A two-electron InSb quantum dot in a magnetic field

Two electrons move in a continuous plane with ħω₀ = 2 meV of parabolic confinement and a perpendicular field of 0.05 T. InSb is modelled by one band with m* = 0.014, dielectric constant 16.8 and |g*| = 51, taking 1 hartree = 27211.4 meV and μ_B = 0.057884 meV/T as exact. Is the ground state a singlet or a triplet?

Bounds on ε, on energies and on the fields at which levels change order are rounded outwards (lower ones down, upper ones up). Percentages come from the printed bounds.

In meV, ½ħω_c = 0.057884 × 0.05/0.014 = 0.206729, ħω = √(2² + 0.206729²) = 2.01066, and the effective hartree is 27211.4 × 0.014/16.8² = 1.34977. So the relative motion is p² + r²/4 + λ/r with λ = √(1.34977/2.01066) = 0.819333. If λ/r raises its lowest level of angular momentum m by ε, the energy is 2.01066(2 + m + ε) − 0.206729m, less 51 × 0.057884 × 0.05 = 0.14760 for the triplets of odd m. Only m ≥ 0 can win.

In the free state, Bazley gives ε ≥ min(λ/⟨r⟩, 2), and first order ε ≤ λ⟨r⟩/(2m + 1). The tangent 1/r ≥ 3/2a − r²/2a³ leaves an oscillator.
m | ⟨r⟩ | Bazley | a | tangent | first order
0 | √(π/2) | 0.653 | 1.6 | 0.7681 + 1(√0.5999 − 1), so 0.542 | 1.027
1 | (3/2)√(π/2) | 0.435 | 2.1 | 0.5852 + 2(√0.8231 − 1), so 0.399 | 0.514
2 | (15/8)√(π/2) | 0.348 | 2.5 | 0.4916 + 3(√0.8951 − 1), so 0.329 | 0.386

Now let f be that state times n powers of r. Rayleigh–Ritz gives upper bounds, and the inner projection λ/r ≥ λ|g⟩⟨g|r|g⟩⁻¹⟨g|, on the functions g = (free Hamiltonian − energy)f, gives lower ones.
m | at λ = 0 | simple bounds | n = 8
0 | 4.021 | [5.334, 6.087] | [5.72580, 5.72581]
1 | 5.678 | [6.552, 6.712] | [6.66868, 6.66869]
2 | 7.629 | [8.328, 8.406] | [8.38888, 8.38889]
The tangent at a = 2.9 puts m = 3 above 9.862 even with the Zeeman term, and rises by about 1.7 for each further m. So the ground state is the m = 0 singlet, with the m = 1 triplet 0.94287 to 0.94289 meV higher. The simple bounds already decide among the listed m.

The first five m have these energies at other fields, where a higher m may lie lower.
B (T) | ħω | λ | m = 0 | m = 1 | m = 2 | m = 3 | m = 4
0 | √(4 + 0²) = 2.000 | 0.8215 | [5.699, 5.700] | [6.988, 6.989] | [8.757, 8.758] | [10.636, 10.637] | [12.558, 12.559]
0.0125 | √(4 + 0.051682²) = 2.0007 | 0.8214 | [5.700, 5.701] | [6.901, 6.902] | [8.657, 8.658] | [10.447, 10.448] | [12.356, 12.357]
0.025 | √(4 + 0.10336²) = 2.0027 | 0.8210 | [5.705, 5.706] | [6.819, 6.820] | [8.562, 8.563] | [10.266, 10.267] | [12.161, 12.162]
0.075 | √(4 + 0.3101²) = 2.024 | 0.8166 | [5.758, 5.759] | [6.534, 6.535] | [8.237, 8.238] | [9.607, 9.608] | [11.465, 11.466]
0.1 | √(4 + 0.4135²) = 2.042 | 0.8130 | [5.804, 5.805] | [6.417, 6.418] | [8.108, 8.109] | [9.318, 9.319] | [11.164, 11.165]
0.15 | √(4 + 0.6202²) = 2.094 | 0.8029 | [5.932, 5.933] | [6.231, 6.232] | [7.911, 7.912] | [8.817, 8.818] | [10.654, 10.655]

These selected pairs of levels provably change order:
m | n | between (T) | width/upper end | time
0 and 1 | 2 | 0.1990 and 0.2002 | 0.60% | 0.25 s
0 and 1 | 3 | 0.19959 and 0.19966 | 0.035% | 0.25 s
0 and 1 | 4 | 0.19962 and 0.19963 | 0.0050% | 0.25 s
1 and 3 | 8 | 1.44751 and 1.44752 | 0.00069% | 0.34 s